Supersymmetric fermions on a graph of seven sites and nine bonds

Spinless fermions may not occupy both ends of a bond, and the bonds are 1–2, 1–3, 2–4, 3–5, 4–6, 4–7, 5–6, 5–7, 6–7. Pᵢ projects on the states with all neighbours of i empty, and H = Σᵢ λᵢ²Pᵢ + Σ λᵢλⱼ(Pᵢc†ᵢcⱼPⱼ + h.c.), the second sum over bonds. Find the lowest eigenvalue E₀, and the particle numbers N at which it occurs, for
  (a) λ = (1, 1, 1, 1, 1, 2, 2)
  (b) λ = (1, 2, 2, 1, 1, 3, 3)
  (c) λ = (1, 1, 1, 1, 1, 3, 3)
  (d) λ = (1, 1, 1, 1, 1, 1, 1)

(a) Q = Σ λᵢcᵢPᵢ has Q² = 0 and QQ† + Q†Q = H. So H ≥ 0, and Q pairs every state of positive energy with one of the other parity. Counting configurations by N gives Witten's index 1 − 7 + 12 − 3 = 3, so E₀ = 0. With kets listing the occupied sites, created in ascending order, Q|i⟩ = λᵢ|∅⟩ and
  Q|14⟩ = −|1⟩ + |4⟩; Q|15⟩ = −|1⟩ + |5⟩; Q|16⟩ = −2|1⟩ + |6⟩; Q|17⟩ = −2|1⟩ + |7⟩; Q|23⟩ = −|2⟩ + |3⟩; Q|25⟩ = −|2⟩ + |5⟩; Q|26⟩ = −2|2⟩ + |6⟩; Q|27⟩ = −2|2⟩ + |7⟩; Q|34⟩ = −|3⟩ + |4⟩; Q|36⟩ = −2|3⟩ + |6⟩; Q|37⟩ = −2|3⟩ + |7⟩; Q|45⟩ = −|4⟩ + |5⟩
  Q|145⟩ = |14⟩ − |15⟩ + |45⟩; Q|236⟩ = 2|23⟩ − |26⟩ + |36⟩; Q|237⟩ = 2|23⟩ − |27⟩ + |37⟩
On N = 1 to 3, Q has the ranks 1, 6, 3, whatever the λ, as rescaling each ket by the product of its λᵢ shows. A sector has as many zero-energy states as configurations, minus the ranks of Q into it and out of it. At N = 2 the number of zero-energy states is 12 − 6 − 3 = 3, such as 2|14⟩ + 2|15⟩ − 2|16⟩ − 2|25⟩ + |26⟩ − 2|34⟩ + |36⟩. On that state Q gives the coefficients −2 − 2 + 4 on |1⟩, 2 − 2 on |2⟩, 2 − 2 on |3⟩, 2 − 2 on |4⟩, 2 − 2 on |5⟩, −2 + 1 + 1 on |6⟩, and Q† gives 2 − 2 on |145⟩, −1 + 1 on |236⟩. All these sums vanish. So E₀ = 0, and it occurs only at N = 2.

(b) Now
  Q|14⟩ = −|1⟩ + |4⟩; Q|15⟩ = −|1⟩ + |5⟩; Q|16⟩ = −3|1⟩ + |6⟩; Q|17⟩ = −3|1⟩ + |7⟩; Q|23⟩ = −2|2⟩ + 2|3⟩; Q|25⟩ = −|2⟩ + 2|5⟩; Q|26⟩ = −3|2⟩ + 2|6⟩; Q|27⟩ = −3|2⟩ + 2|7⟩; Q|34⟩ = −|3⟩ + 2|4⟩; Q|36⟩ = −3|3⟩ + 2|6⟩; Q|37⟩ = −3|3⟩ + 2|7⟩; Q|45⟩ = −|4⟩ + |5⟩
  Q|145⟩ = |14⟩ − |15⟩ + |45⟩; Q|236⟩ = 3|23⟩ − 2|26⟩ + 2|36⟩; Q|237⟩ = 3|23⟩ − 2|27⟩ + 2|37⟩
On N = 1 to 3, Q has the ranks 1, 6, 3. At N = 2 the number of zero-energy states is 12 − 6 − 3 = 3, such as 6|14⟩ + 6|15⟩ − 4|16⟩ − 3|25⟩ + |26⟩ − 3|34⟩ + |36⟩. On that state Q gives the coefficients −6 − 6 + 12 on |1⟩, 3 − 3 on |2⟩, 3 − 3 on |3⟩, 6 − 6 on |4⟩, 6 − 6 on |5⟩, −4 + 2 + 2 on |6⟩, and Q† gives 6 − 6 on |145⟩, −2 + 2 on |236⟩. All these sums vanish. So E₀ = 0, and it occurs only at N = 2.

(c) Now
  Q|14⟩ = −|1⟩ + |4⟩; Q|15⟩ = −|1⟩ + |5⟩; Q|16⟩ = −3|1⟩ + |6⟩; Q|17⟩ = −3|1⟩ + |7⟩; Q|23⟩ = −|2⟩ + |3⟩; Q|25⟩ = −|2⟩ + |5⟩; Q|26⟩ = −3|2⟩ + |6⟩; Q|27⟩ = −3|2⟩ + |7⟩; Q|34⟩ = −|3⟩ + |4⟩; Q|36⟩ = −3|3⟩ + |6⟩; Q|37⟩ = −3|3⟩ + |7⟩; Q|45⟩ = −|4⟩ + |5⟩
  Q|145⟩ = |14⟩ − |15⟩ + |45⟩; Q|236⟩ = 3|23⟩ − |26⟩ + |36⟩; Q|237⟩ = 3|23⟩ − |27⟩ + |37⟩
On N = 1 to 3, Q has the ranks 1, 6, 3. At N = 2 the number of zero-energy states is 12 − 6 − 3 = 3, such as 3|14⟩ + 3|15⟩ − 2|16⟩ − 3|25⟩ + |26⟩ − 3|34⟩ + |36⟩. On that state Q gives the coefficients −3 − 3 + 6 on |1⟩, 3 − 3 on |2⟩, 3 − 3 on |3⟩, 3 − 3 on |4⟩, 3 − 3 on |5⟩, −2 + 1 + 1 on |6⟩, and Q† gives 3 − 3 on |145⟩, −1 + 1 on |236⟩. All these sums vanish. So E₀ = 0, and it occurs only at N = 2.

(d) Now
  Q|14⟩ = −|1⟩ + |4⟩; Q|15⟩ = −|1⟩ + |5⟩; Q|16⟩ = −|1⟩ + |6⟩; Q|17⟩ = −|1⟩ + |7⟩; Q|23⟩ = −|2⟩ + |3⟩; Q|25⟩ = −|2⟩ + |5⟩; Q|26⟩ = −|2⟩ + |6⟩; Q|27⟩ = −|2⟩ + |7⟩; Q|34⟩ = −|3⟩ + |4⟩; Q|36⟩ = −|3⟩ + |6⟩; Q|37⟩ = −|3⟩ + |7⟩; Q|45⟩ = −|4⟩ + |5⟩
  Q|145⟩ = |14⟩ − |15⟩ + |45⟩; Q|236⟩ = |23⟩ − |26⟩ + |36⟩; Q|237⟩ = |23⟩ − |27⟩ + |37⟩
On N = 1 to 3, Q has the ranks 1, 6, 3. At N = 2 the number of zero-energy states is 12 − 6 − 3 = 3, such as |14⟩ + |15⟩ − 2|16⟩ − |25⟩ + |26⟩ − |34⟩ + |36⟩. On that state Q gives the coefficients −1 − 1 + 2 on |1⟩, 1 − 1 on |2⟩, 1 − 1 on |3⟩, 1 − 1 on |4⟩, 1 − 1 on |5⟩, −2 + 1 + 1 on |6⟩, and Q† gives 1 − 1 on |145⟩, −1 + 1 on |236⟩. All these sums vanish. So E₀ = 0, and it occurs only at N = 2.